Is the ground state in a magnetic field rotationally symmetric?

(a) A particle in the plane has H = −∇² − BL + B²r²/4 + v, with L its angular momentum, B = 4 and v = 2r² + 4/r. Let E(m) be its lowest energy with L = m. Without a field the ground state has m = 0. Prove or refute that it still has.
(b) As in (a), with B = 6.
(c) As in (a), with B = 10.

Bounds are rounded outwards (lower ones down, upper ones up). Differences and percentages come from the rounded numbers as printed.

(a) For ψ = rᵐe^(imθ)f(r) with m ≥ 0, f is a radial function in 2m + 2 dimensions with V = v + B²r²/4 − mB, and E(−m) = E(m) + 2mB.

For m = 2, V = 6r² − 8 + 4/r. The state f = e^(−a²r²/2) has ⟨rⁿ⁺²⟩/⟨rⁿ⟩ = (n + 6)/(2a²) and ⟨r⟩ = 15√π/(16a), and kinetic energy 3a². So ⟨H⟩ = 3a² + 18/a² − 8 + 3√π·a/2, which has a minimum near a = 1.47, and a = 3/2 gives E(2) ≤ 27/4 + 8 − 8 + 9√π/4 = 27/4 + 9√π/4 < 10.74.

For m = 0, V = 6r² + 4/r. For real W(r), integrating ‖ψ′ + Wψ‖² by parts gives H = A†A + U, with A = d/dr + W and U = V + div W − W², where div W = W′ + W/r (it is enough to treat ψ that vanish near r = 0). As A†A ≥ 0, E(0) ≥ inf U, and a number lies under U if the difference can be written with no negative term. With W = br + a, U = (6 − b²)r² − 2abr + 2b − a² + (a + 4)/r, and inf U is largest near a = −1.11 and b = 2.45. For W = 7r/3 − 1,
  div W = 14/3 − 1/r and W² = 49r²/9 − 14r/3 + 1
  U = 5r²/9 + 14r/3 + 11/3 + 3/r
  r(U − 34/3) = 5r³/9 + 14r²/3 − 23r/3 + 3 = (r − 3/4)²(5r/9 + 16/3) + r²/6 + r/48 ≥ 0
so E(0) ≥ 34/3 > 11.33.

So the claim is false. Uncertified, the levels for m = 0 to 4 are 12.707, 10.893, 10.692, 10.979 and 11.478. The proved E(0) − E(2) ≥ 11.33 − 10.74 = 0.59 is 29% of the numerical difference.

(b) For m = 3, V = 11r² − 18 + 4/r. The state f = e^(−a²r²/2) has ⟨rⁿ⁺²⟩/⟨rⁿ⟩ = (n + 8)/(2a²) and ⟨r⟩ = 35√π/(32a), and kinetic energy 4a². So ⟨H⟩ = 4a² + 44/a² − 18 + 5√π·a/4, which has a minimum near a = 1.76, and a = 5/3 gives E(3) ≤ 100/9 + 396/25 − 18 + 25√π/12 < 12.65.

For m = 0, V = 11r² + 4/r. With W = ar, U = (11 − a²)r² + 2a + 4/r, and inf U is largest near a = 2.16. For W = 2r,
  div W = 4 and W² = 4r²
  U = 7r² + 4 + 4/r
  r(U − 13) = 7r³ − 9r + 4 = (r − 2/3)²(7r + 215/24) + (3/8)(r − 2/9)² ≥ 0
so E(0) ≥ 13.

So the claim is false. Uncertified, the levels for m = 0 to 5 are 16.047, 13.261, 12.574, 12.483, 12.646 and 12.943. The proved E(0) − E(3) ≥ 13 − 12.65 = 0.35 is 9.8% of the numerical difference.

(c) For m = 5, V = 27r² − 50 + 4/r. The state f = e^(−a²r²/2) has ⟨rⁿ⁺²⟩/⟨rⁿ⟩ = (n + 12)/(2a²) and ⟨r⟩ = 693√π/(512a), and kinetic energy 6a². So ⟨H⟩ = 6a² + 162/a² − 50 + 63√π·a/64, which has a minimum near a = 2.24, and a = 7/3 gives E(5) ≤ 98/3 + 1458/49 − 50 + 147√π/64 < 16.50.

For m = 0, V = 27r² + 4/r. With W = ar, U = (27 − a²)r² + 2a + 4/r, and inf U is largest near a = 3.63. For W = 4r,
  div W = 8 and W² = 16r²
  U = 11r² + 8 + 4/r
  r(U − 37/2) = 11r³ − 21r/2 + 4 = 11r(r − 1/2)² + 11(r − 53/88)² + 7/704 ≥ 0
so E(0) ≥ 37/2 = 18.5.

So the claim is false. Uncertified, the levels for m = 0 to 5 are 22.761, 18.392, 17.068, 16.534, 16.329 and 16.297. The proved E(0) − E(5) ≥ 18.5 − 16.5 = 2 is 31% of the numerical difference.